Uncertainty principles compared for a quadratic-plus-sextic potential in three dimensions

(a) A particle in three dimensions has H = −∇² + V with V = r⁶ + r²/4 (ħ²/2m = 1). E₀ is its lowest energy with angular momentum ℓ = 2. Find which inequalities for the kinetic energy T bound E₀, and how well.
(b) As in (a), with V = 2r⁶ + r²/4.
(c) As in (a), with V = 9r⁶ + r²/4.

Bounds are rounded outwards (lower ones down, upper ones up). Gaps and percentages come from the rounded numbers as printed.

(a) Writing ψ = r²Yf(r), with Y a spherical harmonic, makes f a radial function in 7 dimensions, with ∇²f = f″ + 6f′/r and weight r⁶.

The radial field r^q has divergence (q + 6)r^(q − 1), so Cauchy–Schwarz gives 4T⟨r^(2q)⟩ ≥ (q + 6)²⟨r^(q − 1)⟩². The power means ⟨r^k⟩^(1/k) grow with k.

Hardy, q = −1. T ≥ (25/4)⟨1/r²⟩, so H ≥ U = r⁶ + r²/4 + 25/(4r²), and
  r²(U − 115/16) = r⁸ + r⁴/4 − 115r²/16 + 25/4 = (r² − 5/4)²(r⁴ + 5r²/2 + 15/16) + 4(r² − 35/32)² ≥ 0
gives E₀ ≥ 115/16 > 7.18.

Coulomb, q = 0. With s = 1/⟨1/r⟩, T ≥ 9/s², while ⟨r⁶⟩ ≥ s⁶ and ⟨r²⟩ ≥ s². So ⟨H⟩ ≥ F = s⁶ + s²/4 + 9/s², and
  s²(F − 113/12) = s⁸ + s⁴/4 − 113s²/12 + 9 = (s² − 5/4)²(s⁴ + 5s²/2 + 49/48) + (47/12)(s² − 11/8)² ≥ 0
gives E₀ ≥ 113/12 > 9.41.

Heisenberg, q = 1. With s = √⟨r²⟩, T ≥ 49/(4s²), while ⟨r⁶⟩ ≥ s⁶ and ⟨r²⟩ = s². So ⟨H⟩ ≥ F = s⁶ + s²/4 + 49/(4s²), and
  s²(F − 59/5) = s⁸ + s⁴/4 − 59s²/5 + 49/4 = (s⁴ − 2)² + (17/4)(s² − 118/85)² + 101/1700 ≥ 0
gives E₀ ≥ 59/5 = 11.8.

Upper bound. The mean energy of any trial state is at least E₀. The state f = e^(−ar²/2) has ⟨rⁿ⁺²⟩/⟨rⁿ⟩ = (n + 7)/(2a), and kinetic energy 7a/2. So ⟨H⟩ = 7a/2 + 693/(8a³) + 7/(8a), which has a minimum near a = 2.96, and a = 3 gives E₀ ≤ 21/2 + 77/24 + 7/24 = 14.

A more flexible state does better. Take f = (1 + 8r²/3)φ with φ = e^(−2r²), so that f′/φ = 4r/3 − 32r³/3. Averaging over the normalized φ², ⟨rⁿ⁺²⟩/⟨rⁿ⟩ = (n + 7)/8, so ⟨r²⟩ = 7/8, ⟨r⁴⟩ = 63/64, ⟨r⁶⟩ = 693/512, ⟨r⁸⟩ = 9009/4096 and ⟨r¹⁰⟩ = 135135/32768. Then
  norm = ⟨64r⁴/9 + 16r²/3 + 1⟩ = 7 + 14/3 + 1 = 38/3
  kinetic = ⟨1024r⁶/9 − 256r⁴/9 + 16r²/9⟩ = 154 − 28 + 14/9 = 1148/9
  potential = ⟨64r¹⁰/9 + 16r⁸/3 + 25r⁶/9 + 4r⁴/3 + r²/4⟩ = 15015/512 + 3003/256 + 1925/512 + 21/16 + 7/32 = 11865/256
and E₀ ≤ (1148/9 + 11865/256)/(38/3) < 13.73.

So 11.80 ≤ E₀ ≤ 13.73, a gap of 14% of the height above the bottom of the well. Numerically (uncertified) E₀ ≈ 13.666. On the same scale the lower bounds 7.18, 9.41 and 11.80 miss it by 47%, 31% and 14%, and the upper bounds 14.00 and 13.73 by 2.4% and 0.47%.

(b) Hardy, q = −1. T ≥ (25/4)⟨1/r²⟩, so H ≥ U = 2r⁶ + r²/4 + 25/(4r²), and
  r²(U − 17/2) = 2r⁸ + r⁴/4 − 17r²/2 + 25/4 = (r² − 1)²(2r⁴ + 4r² + 25/4) ≥ 0
gives E₀ ≥ 17/2 = 8.5.

Coulomb, q = 0. With s = 1/⟨1/r⟩, T ≥ 9/s², while ⟨r⁶⟩ ≥ s⁶ and ⟨r²⟩ ≥ s². So ⟨H⟩ ≥ F = 2s⁶ + s²/4 + 9/s², and
  s²(F − 11) = 2s⁸ + s⁴/4 − 11s² + 9 = s²(s² − 1)²(2s² + 4) + (25/4)(s² − 6/5)² ≥ 0
gives E₀ ≥ 11.

Heisenberg, q = 1. With s = √⟨r²⟩, T ≥ 49/(4s²), while ⟨r⁶⟩ ≥ s⁶ and ⟨r²⟩ = s². So ⟨H⟩ ≥ F = 2s⁶ + s²/4 + 49/(4s²), and
  s²(F − 111/8) = 2s⁸ + s⁴/4 − 111s²/8 + 49/4 = (s² − 5/4)²(2s⁴ + 5s² + 13/8) + 8(s² − 141/128)² + 7/2048 ≥ 0
gives E₀ ≥ 111/8 > 13.87.

Upper bound. The state f = e^(−ar²/2) has ⟨rⁿ⁺²⟩/⟨rⁿ⟩ = (n + 7)/(2a), and kinetic energy 7a/2. So ⟨H⟩ = 7a/2 + 693/(4a³) + 7/(8a), which has a minimum near a = 3.51, and a = 7/2 gives E₀ ≤ 49/4 + 198/49 + 1/4 = 1621/98 < 16.55.

A more flexible state does better. Take f = (1 + 2r²)φ with φ = e^(−9r²/4), so that f′/φ = −9r³ − r/2. Averaging over the normalized φ², ⟨rⁿ⁺²⟩/⟨rⁿ⟩ = (n + 7)/9, so ⟨r²⟩ = 7/9, ⟨r⁴⟩ = 7/9, ⟨r⁶⟩ = 77/81, ⟨r⁸⟩ = 1001/729 and ⟨r¹⁰⟩ = 5005/2187. Then
  norm = ⟨4r⁴ + 4r² + 1⟩ = 28/9 + 28/9 + 1 = 65/9
  kinetic = ⟨81r⁶ + 9r⁴ + r²/4⟩ = 77 + 7 + 7/36 = 3031/36
  potential = ⟨8r¹⁰ + 8r⁸ + 3r⁶ + r⁴ + r²/4⟩ = 40040/2187 + 8008/729 + 77/27 + 7/9 + 7/36 = 289709/8748
and E₀ ≤ (3031/36 + 289709/8748)/(65/9) < 16.25.

So 13.87 ≤ E₀ ≤ 16.25, a gap of 15% of the height above the bottom of the well. Numerically (uncertified) E₀ ≈ 16.143. On the same scale the lower bounds 8.50, 11.00 and 13.87 miss it by 47%, 32% and 14%, and the upper bounds 16.55 and 16.25 by 2.5% and 0.66%.

(c) Hardy, q = −1. T ≥ (25/4)⟨1/r²⟩, so H ≥ U = 9r⁶ + r²/4 + 25/(4r²), and
  r²(U − 73/6) = 9r⁸ + r⁴/4 − 73r²/6 + 25/4 = r²(r² − 2/3)²(9r² + 12) + (49/4)(r² − 5/7)² ≥ 0
gives E₀ ≥ 73/6 > 12.16.

Coulomb, q = 0. With s = 1/⟨1/r⟩, T ≥ 9/s², while ⟨r⁶⟩ ≥ s⁶ and ⟨r²⟩ ≥ s². So ⟨H⟩ ≥ F = 9s⁶ + s²/4 + 9/s², and
  s²(F − 319/20) = 9s⁸ + s⁴/4 − 319s²/20 + 9 = 9(s⁴ − 7/12)² + (43/4)(s² − 319/430)² + 91/4300 ≥ 0
gives E₀ ≥ 319/20 = 15.95.

Heisenberg, q = 1. With s = √⟨r²⟩, T ≥ 49/(4s²), while ⟨r⁶⟩ ≥ s⁶ and ⟨r²⟩ = s². So ⟨H⟩ ≥ F = 9s⁶ + s²/4 + 49/(4s²), and
  s²(F − 201/10) = 9s⁸ + s⁴/4 − 201s²/10 + 49/4 = 9(s⁴ − 2/3)² + (49/4)(s² − 201/245)² + 6/1225 ≥ 0
gives E₀ ≥ 201/10 = 20.1.

Upper bound. The state f = e^(−ar²/2) has ⟨rⁿ⁺²⟩/⟨rⁿ⟩ = (n + 7)/(2a), and kinetic energy 7a/2. So ⟨H⟩ = 7a/2 + 6237/(8a³) + 7/(8a), which has a minimum near a = 5.10, and a = 5 gives E₀ ≤ 35/2 + 6237/1000 + 7/40 = 2989/125 < 23.92.

A more flexible state does better. Take f = (1 + 7r²/2)φ with φ = e^(−7r²/2), so that f′/φ = −49r³/2. Averaging over the normalized φ², ⟨rⁿ⁺²⟩/⟨rⁿ⟩ = (n + 7)/14, so ⟨r²⟩ = 1/2, ⟨r⁴⟩ = 9/28, ⟨r⁶⟩ = 99/392, ⟨r⁸⟩ = 1287/5488 and ⟨r¹⁰⟩ = 19305/76832. Then
  norm = ⟨49r⁴/4 + 7r² + 1⟩ = 63/16 + 7/2 + 1 = 135/16
  kinetic = ⟨2401r⁶/4⟩ = 4851/32
  potential = ⟨441r¹⁰/4 + 63r⁸ + 193r⁶/16 + 7r⁴/4 + r²/4⟩ = 173745/6272 + 11583/784 + 19107/6272 + 9/16 + 1/8 = 10351/224
and E₀ ≤ (4851/32 + 10351/224)/(135/16) = 22154/945 < 23.45.

So 20.10 ≤ E₀ ≤ 23.45, a gap of 14% of the height above the bottom of the well. Numerically (uncertified) E₀ ≈ 23.311. On the same scale the lower bounds 12.16, 15.95 and 20.10 miss it by 48%, 32% and 14%, and the upper bounds 23.92 and 23.45 by 2.6% and 0.60%.